A particle in an octomino

· · A B
· C D ·
E F · ·
G H · ·

A to H are unit squares. Bound the lowest eigenvalue λ of the continuum −∇² in the lettered region, with ψ = 0 on its walls. Then bound the probabilities of some well-occupied squares.

Bounds, including those on probabilities, are rounded outwards (lower ones down, upper ones up). Gaps and the probabilities' ranges come from the printed bounds.

Enlarging the region lowers λ, so the enclosing 4×4 box gives λ ≥ π²(1/16 + 1/16) ≥ 1.233. Rounding it into a disc of the same area 8 also lowers it (Faber–Krahn), so λ ≥ 2.4048²π/8 ≥ 2.271. Along a wall-to-wall chord of length ℓ, the kinetic energy is at least π²/ℓ² per unit probability. Summed over the axis-parallel chords through a point, 1/ℓ² is 1/9 + 1/4 = 13/36 in C, F and H; 1/4 + 1/4 = 1/2 in A, D, E and G; 1/4 + 1 = 5/4 in B. So λ ≥ 13π²/36 ≥ 3.564.

The inscribed 2×2 rectangle EFGH gives λ ≤ π²/2 ≤ 4.935. A better trial state mixes the normalized ground states of two rectangles, each extended by zero: u₁ on EFGH (2×2, level 4.935) and u₂ on CFH (1×3, level 10.97). Where they overlap, (∫uᵢuⱼ, ∫∇uᵢ·∇uⱼ) is (0.486, 1.74) for u₁u₂. These are rounded to the safe side, and ψ = 10u₁ + u₂ has ∫ψ² ≥ 110.72 and ∫|∇ψ|² ≤ 539.27, so λ ≤ 4.871.

Hersch's method gives each shared edge its own number p, and adds p∫ψ² over that edge to the energy on one side and −p∫ψ² on the other, which changes nothing in total. Each square then separates into intervals with these Robin coefficients at their ends (∞ at walls), and λ is at least the lowest square's level. The table gives each interval's two coefficients and its ground state, with rounded constants and coordinates measured within the square, and adds up the exact levels, each rounded down.

square | x ends: ground state | y ends: ground state | level ≥
A | (∞, 2.4): sin(2.36x) | (−1.3, ∞): sinh(0.978(1−y)) | 5.58 − 0.96 = 4.62
B | (−2.4, ∞): sinh(2.36(1−x)) | (∞, ∞): sin(πy) | −5.56 + 9.86 = 4.30
C | (∞, 1): sin(2.03x) | (−0.9, ∞): sin(0.542(1−y)) | 4.11 + 0.29 = 4.40
D | (−1, ∞): (1−x) | (∞, 1.3): sin(2.12y) | 4.49
E | (∞, −0.5): sin(1.17x) | (0.3, ∞): sin(1.74(1−y)) | 1.35 + 3.03 = 4.38
F | (0.5, ∞): sin(1.84(1−x)) | (0.3, 0.9): cos(1.01y − 0.29) | 3.37 + 1.02 = 4.39
G | (∞, 0): sin(πx/2) | (∞, −0.3): sin(1.35y) | 2.46 + 1.82 = 4.28
H | (0, ∞): cos(πx/2) | (∞, −0.3): sin(1.35y) | 2.46 + 1.82 = 4.28

Hence λ ≥ 4.28, set by G and H. Subdividing tightens this. Each row below uses the optimal p on its grid for the lower bound, and Rayleigh–Ritz with piecewise biquadratic functions for the upper one. Graded parts grow as 1:3:5:… from both ends.

parts per side | numbers p | functions | lower | upper | gap/upper | time
1 | 8 | 17 | 4.37 | 4.75 | 8.0% | 6 ms
2 equal | 48 | 97 | 4.56 | 4.70 | 3.0% | 10 ms
4 equal | 224 | 449 | 4.627 | 4.684 | 1.2% | 30 ms
8 equal | 960 | 1921 | 4.656 | 4.681 | 0.53% | 0.1 s
8 graded | 960 | 1921 | 4.666 | 4.679 | 0.28% | 0.1 s
16 graded | 3968 | 7937 | 4.6743 | 4.6778 | 0.075% | 0.4 s

The certificate's 4.28 closes 64% of the gap between the chords' 3.564 and the upper bound 4.6778.

Add a potential ±v where the ground state has probability P. As a trial state it gives λ(±v) ≤ λ ± vP, so with λ ≤ 4.6778, Hersch's lower bounds on λ(+v) and λ(−v) confine P.

place | v | λ(+v) ≥ | λ(−v) ≥ | proved range of P | best trial state
F | 0.5 | 4.8201 | 4.5137 | 28.4% to 32.9% | 30.5%
E | 0.5 | 4.7887 | 4.5480 | 22.1% to 26.0% | 24.1%
H | 0.5 | 4.7791 | 4.5575 | 20.2% to 24.1% | 22.2%
G | 0.5 | 4.7747 | 4.5616 | 19.3% to 23.3% | 21.4%